Choosing N-representability conditions beyond P, Q and G: two Al–H σ bonds and two unpaired electrons of the triplet [AlH2][SiH]

The triplet AlH₃Si (SMILES [AlH2][SiH]). Bond lengths in Å: Al–H3, Al–H4 1.58. We keep 6 electrons in 9 localized ROHF/6-31G* orbitals of the triplet, and freeze the other 24. Filled in the mean field: 1 = σ(Al–H3), 2 = σ(Al–H4). Half filled: 3 = sp(Si), 4 = p(Si). Empty: 5 = σ*(Al–H3), 6 = σ*(Al–H4), 7 = outer hybrid(Si), 8 = outer sp(Si), 9 = outer σ(H3–Al–H4). Outer orbitals lie beyond the valence shells.

H = Σ h_pq E_pq + ½ Σ (pq|rs)(E_pq E_rs − δ_qr E_ps), where E_pq = a_p†a_q + b_p†b_q, and a and b annihilate up and down electrons. Our bounds are for this finite model, defined by these rounded integrals, with h_pq = h_qp, (pq|rs) = (qp|rs) = (rs|pq) and all others zero. Repulsion integrals under 15 were replaced by their mean field. All energies are in millihartree.
h11 = −1827, h22 = −1827, h33 = −1285, h44 = −1237, h55 = −1239, h66 = −1239, h77 = −690, h88 = −737, h99 = −968, h12 = −60, h13 = −14, h14 = −21, h15 = 47, h16 = −66, h19 = 112, h23 = −14, h24 = 21, h25 = −66, h26 = 47, h29 = −112, h35 = 50, h36 = 50, h38 = 54, h45 = 42, h46 = −42, h47 = 52, h49 = −4, h56 = −55, h57 = −7, h58 = 1, h59 = 30, h67 = 7, h68 = 1, h69 = −30, h79 = 94
(11|11) = 545, (11|22) = 244, (11|33) = 157, (11|44) = 162, (11|55) = 456, (11|66) = 263, (11|77) = 150, (11|88) = 145, (11|99) = 310, (22|22) = 545, (22|33) = 157, (22|44) = 162, (22|55) = 263, (22|66) = 456, (22|77) = 150, (22|88) = 145, (22|99) = 310, (33|33) = 383, (33|44) = 317, (33|55) = 177, (33|66) = 177, (33|77) = 299, (33|88) = 302, (33|99) = 143, (44|44) = 345, (44|55) = 182, (44|66) = 182, (44|77) = 300, (44|88) = 267, (44|99) = 147, (55|55) = 423, (55|66) = 273, (55|77) = 167, (55|88) = 159, (55|99) = 284, (66|66) = 423, (66|77) = 167, (66|88) = 159, (66|99) = 284, (77|77) = 287, (77|88) = 256, (77|99) = 139, (88|88) = 268, (88|99) = 133, (99|99) = 275
(15|15) = 108, (16|16) = 15, (19|19) = 38, (25|25) = 15, (26|26) = 108, (29|29) = 38, (34|34) = 30, (37|37) = 23, (38|38) = 47, (47|47) = 48, (56|56) = 21, (78|78) = 32
(11|13) = 20, (11|14) = 27, (11|15) = −100, (11|19) = −72, (11|25) = 33, (11|26) = 27, (11|29) = 20, (11|35) = −23, (11|45) = −32, (11|56) = 35, (11|57) = 38, (11|79) = −15, (22|15) = 27, (22|16) = 33, (22|19) = −20, (22|23) = 20, (22|24) = −27, (22|26) = −100, (22|29) = 72, (22|36) = −23, (22|46) = 32, (22|56) = 35, (22|67) = −38, (22|79) = −15, (33|38) = −69, (33|45) = 25, (33|46) = −25, (33|47) = −71, (33|56) = −20, (33|57) = −20, (33|67) = 20, (33|79) = 16, (44|38) = −59, (44|45) = 26, (44|46) = −26, (44|47) = −61, (44|56) = −23, (44|57) = −19, (44|67) = 19, (55|14) = 18, (55|15) = −83, (55|19) = −57, (55|25) = 22, (55|26) = 24, (55|29) = 24, (55|35) = −17, (55|38) = −16, (55|45) = −28, (55|47) = −16, (55|56) = 25, (55|57) = 31, (66|15) = 24, (66|16) = 22, (66|19) = −24, (66|24) = −18, (66|26) = −83, (66|29) = 57, (66|36) = −17, (66|38) = −16, (66|46) = 28, (66|47) = −16, (66|56) = 25, (66|67) = −31, (77|38) = −54, (77|45) = 22, (77|46) = −22, (77|47) = −54, (77|56) = −18, (77|57) = −18, (77|67) = 18, (88|38) = −39, (88|45) = 19, (88|46) = −19, (88|47) = −47, (99|15) = −21, (99|19) = −22, (99|26) = −21, (99|29) = 22, (99|45) = −16, (99|46) = 16, (99|56) = 22, (99|57) = 15, (99|67) = −15
(15|59) = −20, (26|69) = 20, (34|37) = −19, (34|78) = 27, (37|78) = −18, (38|47) = 37

How cheaply can we bound the energy E of the lowest triplet to within 0.4? The variational 2-RDM (two-electron reduced density matrix) lower bound, or bootstrap, is a semidefinite program. Its unknowns are the one- and two-body moments (expectation values), and it minimizes ⟨H⟩ under conditions that the true state meets. The moments that it finds, the minimizer, need not be those of any state. They can be taken real, and averaged over spin rotations. For an open shell, averaging over rotations makes the program smaller but the bound weaker. We start with the sum rules ⟨N⟩ = 6, ⟨E_pq N⟩ = 6⟨E_pq⟩ and ⟨S²⟩ = 2, and with ⟨O†O⟩ ≥ 0 for every O that removes two electrons (the P condition), adds two (Q) or moves one (G). At each step we try further conditions, going on to larger ones, up to a limit, if none gains much. We shortlist them by their results, and from that list keep the cheapest that meets the target, or else the cheapest that gains at least nine tenths as much as the best.

For orbital 1, say, α1 = a1†a1, β1 = b1†b1, α1′ = 1 − α1, n1 = E11, m1 = 2 − n1, q1 = n1 − 1, S1 is its spin, and s1 and d1 project on single and double occupation. A configuration lists the number of electrons in each orbital. The upper bound comes from a truncated configuration-interaction (CI) trial state, here CI with at most two singly occupied orbitals, at −6224.848. Its main configurations, with their weights rounded down, are 221100000 97.8%, 021120000 0.81%, 201102000 0.81%, 220000110 0.15%, 201100002 0.05%, 021100002 0.05%. We build several such states with the help of full CI, which is affordable here, and pick one with a small error. Full CI also guides the search, by showing how much is left to gain. Numbers are computed in floating point unless they are called proved. Proved bounds are rounded outwards. Unproved energies and gains can be off by 1 in their last digit, as we round them so that they add up. Working uses the printed numbers, an expectation value given without working uses the unrounded moments, and a 0 may be a small number rounded.

Step 1. P, Q and G give −6227.736, which leaves a gap of 2.888. We show a few of the moments, rounded, in units of 10⁻⁴. We mostly pick ones that differ a lot from the trial state's, or that a test below depends on.
moment | meaning | trial state | minimizer
d5 | σ*(Al–H3) doubly occupied | 83 | 99
d8 | outer sp(Si) doubly occupied | 0 | 2
q3 | excess electrons in sp(Si) | −13 | 28
S4·S5 | spin correlation of p(Si) and σ*(Al–H3) | 0 | −46
S4·S6 | spin correlation of p(Si) and σ*(Al–H4) | 0 | −46
E51² | a pair from σ(Al–H3) to σ*(Al–H3) | −1808 | −1932
E62² | a pair from σ(Al–H4) to σ*(Al–H4) | −1808 | −1932
Against the trial state, the minimizer changes the terms of H that move no electrons by +7.67. Among the others, it saves most on moving a pair from σ(Al–H3) to σ*(Al–H3) (−1.34), then a pair from σ(Al–H4) to σ*(Al–H4) (−1.34), then an electron from p(Si) to σ*(Al–H3) (−0.76).

Erdahl's T1 condition is ⟨O†O + OO†⟩ ≥ 0 for any sum O of products of three annihilators. The three-body terms cancel. The negative eigenvalues of the whole T1 matrix, over spin orbitals, add up to −1120 in those units, with most weight on products of the orbitals 145 (14%), 246 (14%), 135 (8%) and 236 (8%).

To find the numbered tests, we scan thousands of simple inequalities at the minimizer, and pick a few that it breaks, favouring short ones with a large estimated gain. For contrast, we sometimes add one that it meets.

(1) An odd number of electrons in p(Si) leaves a net spin. With Y = q4 and T = S4 + 2 S5 + 2 S6, Y + 2Tz is odd, so its square is at least 1, and averaging over rotations gives 3Y² + 4T² ≥ 3.
⟨Y²⟩ = ⟨1 − s4⟩ = 10000 − 9916 = 84
⟨T²⟩ = ⟨¾ s4 + 3 s5 + 3 s6 + 4 S4·S5 + 4 S4·S6 + 8 S5·S6⟩ = ¾(9916) + 3(4) + 3(4) + 4(−46) + 4(−46) + 8(0) = 7093
⟨3Y² + 4T² − 3⟩ = 3(84) + 4(7093) − 30000 = −1376, which is impossible. The trial state gives 47.

(2) W = S4·S5 − S1·S5 vanishes unless σ*(Al–H3) has an unpaired electron. If only orbital 4 has one too, W ≥ −¾, and if only 1 has, W ≥ −¼. If both have, W is 0 in the quartet and ±½√3 in the doublets. So, rounding down, W ≥ −⅞ s5.
⟨⅞ s5 + S4·S5 − S1·S5⟩ = ⅞(4) + (−46) − 0 = −42.5, which is impossible. The trial state gives 1.7.

(3) X = q3 + n8, the electrons in sp(Si) and outer sp(Si) less 1, takes integer values, so X² ≥ X.
⟨X⟩ = ⟨q3 + n8⟩ = 28 + 22 = 50
⟨X²⟩ = ⟨1 + n8 − s3 + 2 d8 + 2 q3n8⟩ = 10000 + 22 − 9964 + 2(2) + 2(−16) = 30
⟨½X(X − 1)⟩ = ½(30) − ½(50) = −10, which is impossible. The trial state gives 0.7.

Braces limit O to some orbitals. We can ask that a few orbitals have a positive reduced density matrix, with only the electron numbers and spins that the other orbitals can complete. Its higher moments are new unknowns, shared with any other condition on those orbitals.
A condition's cost is its number of Lagrange multipliers: one for an equation or inequality, and r(r + 1)/2 for each spin block with r rows, which makes 10044 for P, Q and G. Its least eigenvalue is that of its matrix at the current minimizer, in the moments' units, with a row for each distinct product of operators. Its gain is the rise in the bound when we add it and solve again. A density matrix has a row for each allowed state. Higher moments are chosen to make the least eigenvalue as large as possible, even where kept conditions share them.
To search for good orbitals for a type of condition, we estimate the gains of many choices, solve with up to three of the most promising, and list the best. Other candidates may just take the orbitals of a numbered test. In all we solve with 8 conditions, and list 7.
condition | cost | least eigenvalue | gain
(2) alone | 1 | – | 0.032
(1) alone | 1 | – | 0.090
density matrix of {3,8} | 15 | −1.2 | 0.028
(3) for every choice of orbitals | 36 | – | 0.028
density matrices of {2,3,4}, {3,4,5} and {4,5,6} | 312 | −5.5 | 0.315
(2) for every choice of orbitals | 504 | – | 0.089
T1 on {1,2,4,5,6} | 875 | −47 | 0.340
We keep the density matrices of {2,3,4}, {3,4,5} and {4,5,6}, and the gap falls to 2.573.

Step 2.
moment | meaning | trial state | minimizer
q3 | excess electrons in sp(Si) | −13 | 41
m1m2 | holes in σ(Al–H3) times holes in σ(Al–H4) | 4 | 160
m1n6 | holes in σ(Al–H3) times electrons in σ*(Al–H4) | 5 | 139
S1·S3 | spin correlation of σ(Al–H3) and sp(Si) | 1 | 34
E62² | a pair from σ(Al–H4) to σ*(Al–H4) | −1808 | −1913

The negative eigenvalues of T1 add up to −860, led by 145 (8%), 246 (8%), 135 (7%) and 126 (7%).

(4) The spin of sp(Si) can couple to σ(Al–H3) only while that holds one electron, and S1·S3 is −¾ in a singlet and ¼ in a triplet. So S1·S3 ≤ ¼ s1.
⟨¼ s1 − S1·S3⟩ = ¼(27) − 34 = −27.25, which is impossible. The trial state gives 0.6.

(5) While σ(Al–H3) holds one electron, the other orbitals have spin ½ or 3/2, to make 1 in all. Then S1·S = ½(S² + S1² − (S − S1)²) is 1 or −½. So S1·S ≤ s1.
⟨S1·S⟩ = ⟨¾ s1 + S1·S2 + S1·S3 + S1·S4 + S1·S5 + S1·S6 + S1·S7 + S1·S8 + S1·S9⟩ = ¾(27) + 1 + 34 + 12 + 0 + 0 + 1 + 0 + 0 ≈ 68
⟨s1 − S1·S⟩ = 27 − 68 = −41, which is impossible. The trial state gives 0.

(6) X = q3 + n7, the electrons in sp(Si) and outer hybrid(Si) less 1, takes integer values, so X² ≥ X.
⟨X⟩ = ⟨q3 + n7⟩ = 41 + 22 = 63
⟨X²⟩ = ⟨1 + n7 − s3 + 2 d7 + 2 q3n7⟩ = 10000 + 22 − 9950 + 2(1) + 2(−13) = 48
⟨½X(X − 1)⟩ = ½(48) − ½(63) = −7.5, which is impossible. The trial state gives 2.5. Mixing in 7.5/10 ≈ 75% of the trial state would repair it, so alone it can close at most that much of the gap.

We solve with 10 conditions, and list 9.
condition | cost | least eigenvalue | gain
(5) alone | 1 | – | 0.022
(4) alone | 1 | – | 0.009
(6) alone | 1 | – | 0.009
(5) for every choice of orbitals | 9 | – | 0.065
density matrix of {3,7} | 15 | −0.88 | 0.009
(4) for every choice of orbitals | 72 | – | 0.030
T1 on {1,2,6,9} | 220 | −8.4 | 0.147
T1 on {1,2,4,5,6} | 875 | −33 | 0.226
density matrices of {1,2,5,6} and {1,2,5,9} | 1758 | −1.3 | 0.839
We keep the density matrices of {1,2,5,6} and {1,2,5,9}, and the gap falls to 1.734.

Step 3.
moment | meaning | trial state | minimizer
q3 | excess electrons in sp(Si) | −13 | 28
S1·S3 | spin correlation of σ(Al–H3) and sp(Si) | 1 | 28
E62² | a pair from σ(Al–H4) to σ*(Al–H4) | −1808 | −1882
E41E13 | electrons from σ(Al–H3) to p(Si) and from sp(Si) to σ(Al–H3) | 4 | 41
E63E46 | electrons from sp(Si) to σ*(Al–H4) and from σ*(Al–H4) to p(Si) | 0 | −67

T2 is like T1, but for products of a creator followed by two annihilators. The negative eigenvalues of T1 add up to −551, led by 246 (11%), 236 (11%), 145 (11%) and 135 (10%). Those of T2 add up to −2711, led by 6†46 (4%), 6†36 (4%), 1†13 (3%) and 4†26 (3%).

(7) This tests the amplitude for moving an electron from sp(Si) to p(Si) with the T2 operators u = b6†b3a6 and v = b6†b4a6, writing (u,v) for ⟨u†v + vu†⟩.
(u,u) = ⟨β3α6β6′ + β3′α6′β6⟩ = ⟨½ n6 − d6 − ⅔ S3·S6⟩ = ½(190) − 92 − ⅔(2) ≈ 1.7
(v,v) = ⟨β4α6β6′ + β4′α6′β6⟩ = ⟨½ n6 − d6 − ⅔ S4·S6⟩ = ½(190) − 92 − ⅔(−2) ≈ 4.3
(u,v) = ⟨b4†b3α6 − b4†b3β6⟩ = ⟨⅙ E43n6 + ⅓ E63E46⟩ = ⅙(0) + ⅓(−67) ≈ −22.3
For O = u + v, (O,O) = 1.7 + 4.3 + 2(−22.3) ≈ −39, which is impossible. The trial state gives 1.3.

(8) This tests the amplitude for moving an electron from sp(Si) to p(Si) with the T1 operators u = a1b3a5, v = a1b4a5, w = b1a3a5 and x = b1a4a5.
(u,u) = ⟨α1β3α5 + α1′β3′α5′⟩ = ⟨¼ m1 + ¼ n5 − ¼ m1q3 − ¼ m1n5 + ¼ q3n5 − ⅓ S1·S3 + ⅓ S1·S5 − ⅓ S3·S5⟩ = 4
(v,v) = ⟨α1β4α5 + α1′β4′α5′⟩ = ⟨¼ m1 + ¼ n5 − ¼ m1q4 − ¼ m1n5 + ¼ q4n5 − ⅓ S1·S4 + ⅓ S1·S5 − ⅓ S4·S5⟩ = 5
(w,w) = ⟨β1α3α5 + β1′α3′α5′⟩ = ⟨¼ m1 + ¼ n5 − ¼ m1q3 − ¼ m1n5 + ¼ q3n5 − ⅓ S1·S3 − ⅓ S1·S5 + ⅓ S3·S5⟩ = 4
(x,x) = ⟨β1α4α5 + β1′α4′α5′⟩ = ⟨¼ m1 + ¼ n5 − ¼ m1q4 − ¼ m1n5 + ¼ q4n5 − ⅓ S1·S4 − ⅓ S1·S5 + ⅓ S4·S5⟩ = 4
(u,v) = ⟨−b4†b3α1′ + b4†b3α5⟩ = ⟨−⅓ E43m1 + ⅓ E43n5 + ⅙ E41E13 + ⅙ E53E45⟩ = 5
(u,w) = ⟨−a1†b3†b1a3⟩ = ⟨⅔ S1·S3⟩ = 19
(u,x) = ⟨−a4†b1†b3a1⟩ = ⟨⅙ E43m1 − ⅓ E41E13⟩ = −13
(v,w) = ⟨−a1†b4†b1a3⟩ = ⟨⅙ E43m1 − ⅓ E41E13⟩ = −13
(v,x) = ⟨−a1†b4†b1a4⟩ = ⟨⅔ S1·S4⟩ = 10
(w,x) = ⟨−a4†a3β1′ + a4†a3α5⟩ = ⟨−⅓ E43m1 + ⅙ E43n5 + ⅙ E41E13 − ⅙ E53E45⟩ = 4
For O = u − v − w + x, (O,O) = 4 + 5 + 4 + 4 − 2(5) − 2(19) + 2(−13) + 2(−13) − 2(10) − 2(4) = −111, which is impossible. The trial state gives 15.3.

T2′ extends T2 by letting each of its two squares add its own single annihilators, on any of the same orbitals, to O. Three sets in braces give the orbitals for each of O's three factors. Doublet or quartet limits O to that spin. Three-positivity is ⟨O†O⟩ ≥ 0 for every O with terms of degree one and three, with the three-body moments as new unknowns.
We solve with 18 conditions, and list 12.
condition | cost | least eigenvalue | gain
(7) alone | 1 | – | 0.024
(8) alone | 1 | – | 0.017
(7) for every choice of orbitals | 252 | – | 0.025
density matrices of {1,2,3}, {1,3,4}, {2,4,6} and {3,4,6} | 416 | −4.9 | 0.315
T1 on {1,2,4,5,6} | 875 | −26 | 0.092
density matrix of {1,3,4,5} | 879 | −1.3 | 0.304
quartet T2 on {1,2,3,4,5,6}†{1,2,6}{2,5,6,8} | 1485 | −15 | 0.206
T1 on {1,2,3,4,5,6} | 2695 | −39 | 0.287
T2′ on {1,2,3,4,6}†{1,2}{3,4,5,6} | 5098 | −54 | 0.243
three-positivity on {1,3,4,5} | 5732 | −30 | 0.273
T1 on {1,2,3,4,5,6,8} | 6958 | −39 | 0.300
T2′ on {1,2,3,4,5,6,8,9}†{1,5,6}{2,3,5} | 13708 | −39 | 0.413
We keep T2′ on {1,2,3,4,5,6,8,9}†{1,5,6}{2,3,5}, and the gap falls to 1.321.

Step 4.
moment | meaning | trial state | minimizer
d9 | outer σ(H3–Al–H4) doubly occupied | 11 | 15
q3 | excess electrons in sp(Si) | −13 | 8
s4 | p(Si) singly occupied | 9972 | 9943
S3·S9 | spin correlation of sp(Si) and outer σ(H3–Al–H4) | 0 | 5
E62² | a pair from σ(Al–H4) to σ*(Al–H4) | −1808 | −1858
Against the trial state, the minimizer changes the terms of H that move no electrons by +3.97. Among the others, it saves most on moving a pair from σ(Al–H4) to σ*(Al–H4) (−0.53), then a pair from σ(Al–H3) to σ*(Al–H3) (−0.43), then an electron from σ(Al–H3) to σ(Al–H4) (−0.42).

The negative eigenvalues of T1 add up to −151, led by 145 (11%), 246 (7%), 126 (6%) and 226 (5%). Those of T2 add up to −1211, led by 6†26 (2%), 1†14 (2%), 5†15 (2%) and 6†19 (2%).

(9) An orbital that is empty or doubly occupied acts as a spin ½ (Anderson's pseudospin), which adding a pair flips. W = ¼[(n1 − 1)(n3 − 1) + (E13² + E31²)] is a product of the pseudospins of σ(Al–H3) and sp(Si). It is ¼ or −¾ if neither is singly occupied, and otherwise 0. So W ≤ ¼(1 − s3).
⟨¼(1 − s3) − W⟩ = ⟨¼ − ¼ q3 − ¼ s3 + ¼ m1q3 − ½ E31²⟩ = 2500 − ¼(8) − ¼(9966) + ¼(−2) − ½(1) = 5.5, so it holds. The trial state gives 9.6.

(10) An odd number of electrons in sp(Si) leaves a net spin. With Y = q3 and T = S3 − 2 S9, Y + 2Tz is odd, so 3Y² + 4T² ≥ 3.
⟨Y²⟩ = ⟨1 − s3⟩ = 10000 − 9966 = 34
⟨T²⟩ = ⟨¾ s3 + 3 s9 − 4 S3·S9⟩ = ¾(9966) + 3(2) − 4(5) = 7460.5
⟨3Y² + 4T² − 3⟩ = 3(34) + 4(7460.5) − 30000 = −56, which is impossible. The trial state gives 3.7.

We solve with 10 conditions, and list 8.
condition | cost | least eigenvalue | gain
(10) alone | 1 | – | 0.005
density matrices of {1,2,3}, {1,3,4}, {2,4,6} and {3,4,6} | 416 | −1.4 | 0.118
density matrix of {2,4,6,9} | 879 | −0.27 | 0.179
three-positivity on {2,6,9} | 1094 | −1.3 | 0.028
quartet T2 on {1,2,3,4,5,6,8,9}†{1,4,5,6,7,9}{2,4,5,6,7,9} | 14196 | −4.4 | 0.137
three-positivity on {1,2,4,5,6} | 21330 | −14 | 0.217
all of T1 | 32490 | −13 | 0.284
T2 on {1,2,4,5,6,9}†{4,5,6,9}{1,2,3,5,6,9} | 33381 | −7.8 | 0.255
We keep all of T1, and the gap falls to 1.037.

Step 5.
moment | meaning | trial state | minimizer
d9 | outer σ(H3–Al–H4) doubly occupied | 11 | 14
q3 | excess electrons in sp(Si) | −13 | 3
s4 | p(Si) singly occupied | 9972 | 9951
S3·S9 | spin correlation of sp(Si) and outer σ(H3–Al–H4) | 0 | 5
E62² | a pair from σ(Al–H4) to σ*(Al–H4) | −1808 | −1846

The negative eigenvalues of T2 add up to −720, led by 6†26 (3%), 6†46 (2%), 5†15 (2%) and 9†26 (2%).

(11) An odd number of electrons in sp(Si) and outer hybrid(Si) leaves a net spin. With Y = q3 + n7 and T = S3 + S7 − 2 S9, Y + 2Tz is odd, so 3Y² + 4T² ≥ 3.
⟨Y²⟩ = ⟨1 + n7 − s3 + 2 d7 + 2 q3n7⟩ = 10000 + 20 − 9970 + 2(1) + 2(−14) = 24
⟨T²⟩ = ⟨¾ s3 + ¾ s7 + 3 s9 + 2 S3·S7 − 4 S3·S9 − 4 S7·S9⟩ = ¾(9970) + ¾(18) + 3(2) + 2(−2) − 4(5) − 4(0) = 7473
⟨3Y² + 4T² − 3⟩ = 3(24) + 4(7473) − 30000 = −36, which is impossible. The trial state gives 5.5.

condition | cost | least eigenvalue | gain
(11) alone | 1 | – | 0.002
density matrix of {3,7,9} | 104 | −0.62 | 0.009
three-positivity on {3,4,6,7,8} | 21330 | −3.4 | 0.256
quartet T2 on {1,2,3,4,5,6,7,9} | 25200 | −3.7 | 0.134
T2 on {1,2,4,5,6,9}†{4,5,6,9}{1,2,3,5,6,9} | 33381 | −7.7 | 0.125
We keep three-positivity on {3,4,6,7,8}, and the gap falls to 0.781.

We stop here, as the program now has too many unknowns.

These five additions cost 69598, and fall short of the target. Leaving out each addition in turn would lose 0.066, 0.153, 0.059, 0.308 and 0.256. For comparison, P, Q and G would leave 1.527 with all of T1 at a cost of 32490, or 0.313 with all of T2′ at a cost of 332028.

For the member of the multiplet with Sz = S, which S₊ annihilates, instead of the average over rotations, P, Q and G alone would cost 29151 and leave an energy gap of 1.505.

For the conditions that we kept, the Lagrange multipliers write H as a constant plus terms with nonnegative expectation values (a sum-of-squares certificate, too long to print). Rounding them and the trial state, checking in exact arithmetic and rounding the result outwards proves −6225.630 ≤ E ≤ −6224.848.
Evaluating the certificate in the trial state shows where the remaining gap is, rounded so as to add up: 0.150 in P, 0.017 in Q, 0.266 in G, 0.021 in the density matrices of {2,3,4}, {3,4,5} and {4,5,6}, 0.084 in the density matrices of {1,2,5,6} and {1,2,5,9}, 0.061 in T2′ on {1,2,3,4,5,6,8,9}†{1,5,6}{2,3,5}, 0.139 in all of T1 and 0.043 in three-positivity on {3,4,6,7,8}. Full CI gives −6225.129, so 0.281 of the gap is the trial state's own error.